First stop band of a dielectric stack of two layers

An infinite stack of period 1 has thicknesses d = 0.5 and 0.5 and permittivities ε = 1 and 5. Let ν be the period over the vacuum wavelength, and λ = (2πν)². At normal incidence −(p u′)′ = λ w u, with p = 1 and w = ε. Bound the edges ν₁ and ν₂ of the first gap.

Bounds are rounded outwards (lower ones down, upper ones up). Percentages come from the printed numbers, and those after “at least” are rounded down.

The edges are the two lowest antiperiodic eigenvalues λⱼ = 1/xⱼ, and by Hadamard's theorem the period's transfer matrix has (2 + tr T)/4 = Π(1 − λxⱼ). A layer with r = d/p, m = wd and φ² = λrm multiplies (u, pu′) by [[cos φ, r sin φ/φ], [−λm sin φ/φ, cos φ]]. The running product T is a power series with exact rational coefficients, shown here cut short and rounded:

through layer | r | m | T₁₁ | T₁₂ | T₂₁ | T₂₂
1 | 0.5 | 0.5 | 1 − 0.125λ + 0.0026042λ² | 0.5 − 0.020833λ | −0.5λ + 0.020833λ² | 1 − 0.125λ + 0.0026042λ²
2 | 0.5 | 2.5 | 1 − λ + 0.20833λ² | 1 − 0.5λ | −3λ + 1.1667λ² | 1 − 2λ + 0.45833λ²

The full, unrounded product has
(2 + tr T)/4 ≈ 1 − 0.75 λ + 0.1666667 λ² − 0.01458333 λ³ + 0.0006820437 λ⁴ − 1.984127×10⁻⁵ λ⁵ + …

The xⱼ are the Green's operator's eigenvalues, all positive, and Newton's identities give its traces sₙ = Σ xⱼⁿ:
s₁ = Σr Σm/4 = 1×3/4 = 0.75
s₂ ≈ 0.75 s₁ − 0.1666667 × 2 ≈ 0.2291666
s₃ ≈ 0.75 s₂ − 0.1666667 s₁ + 0.01458333 × 3 ≈ 0.09062492
s₄ ≈ 0.75 s₃ − 0.1666667 s₂ + 0.01458333 s₁ − 0.0006820437 × 4 ≈ 0.03798357
s₅ ≈ 0.75 s₄ − 0.1666667 s₃ + 0.01458333 s₂ − 0.0006820437 s₁ + 1.984127×10⁻⁵ × 5 ≈ 0.01631321

Since x₁ ≤ s₁, ν₁ ≥ 0.183 (Lyapunov, Krein). The ratio sₙ/sₙ₋₁ bounds x₁ from below, being a weighted mean of the xⱼ. Likewise the roots of (s₃ − xs₂)(s₅ − xs₄) = (s₄ − xs₃)² are Ritz values, and bound x₁ and x₂ from below. From these s₂ to s₅, x² − 0.602382x + 0.0724680 ≈ 0, so x₁ ≥ 0.43627 and x₂ ≥ 0.166. Each leaves less of s₅ for the other: x₁⁵ + x₂⁵ ≤ s₅, with x₂ ≤ x₁, gives x₁ ≤ 0.43837 and x₂ ≤ 0.220. The exact traces confirm all four. Without rounding, in terms of ν = 1/(2π√x), and ending at other traces, against a true gap of about 0.12618 (uncertified, from the roots of 2 + tr T):

last trace | ν₁ | ν₂ | share of the gap proved
1 | ≥ 0.183 | ≥ 0.259 | none
2 | [0.230, 0.288] | ≥ 0.273 | none
3 | [0.237, 0.254] | ≥ 0.287 | 26.2%
4 | [0.2395, 0.2443] | [0.305, 0.582] | 48.1%
5 | [0.24038, 0.24096] | [0.339, 0.391] | 77.7%
6 | [0.240534, 0.240577] | [0.3605, 0.3701] | 95.0%
7 | [0.2405471, 0.2405500] | [0.3656, 0.3673] | 99.1%
8 | [0.2405479, 0.2405482] | [0.36656, 0.36681] | 99.9%
9 | [0.2405480, 0.2405481] | [0.366701, 0.366739] | 99.98%

Nine traces take 11 ms and forbid 0.2405481 < ν < 0.366701, a band 42% as wide as its central frequency. By their upper bounds, the two edges supply at least 58% and 25% of s₁, and 92% and 7.3% of s₃. The travel time is Σ√(rm) ≈ 0.500 + 1.12, so Bragg's condition gives ν ≈ 0.309, inside the gap.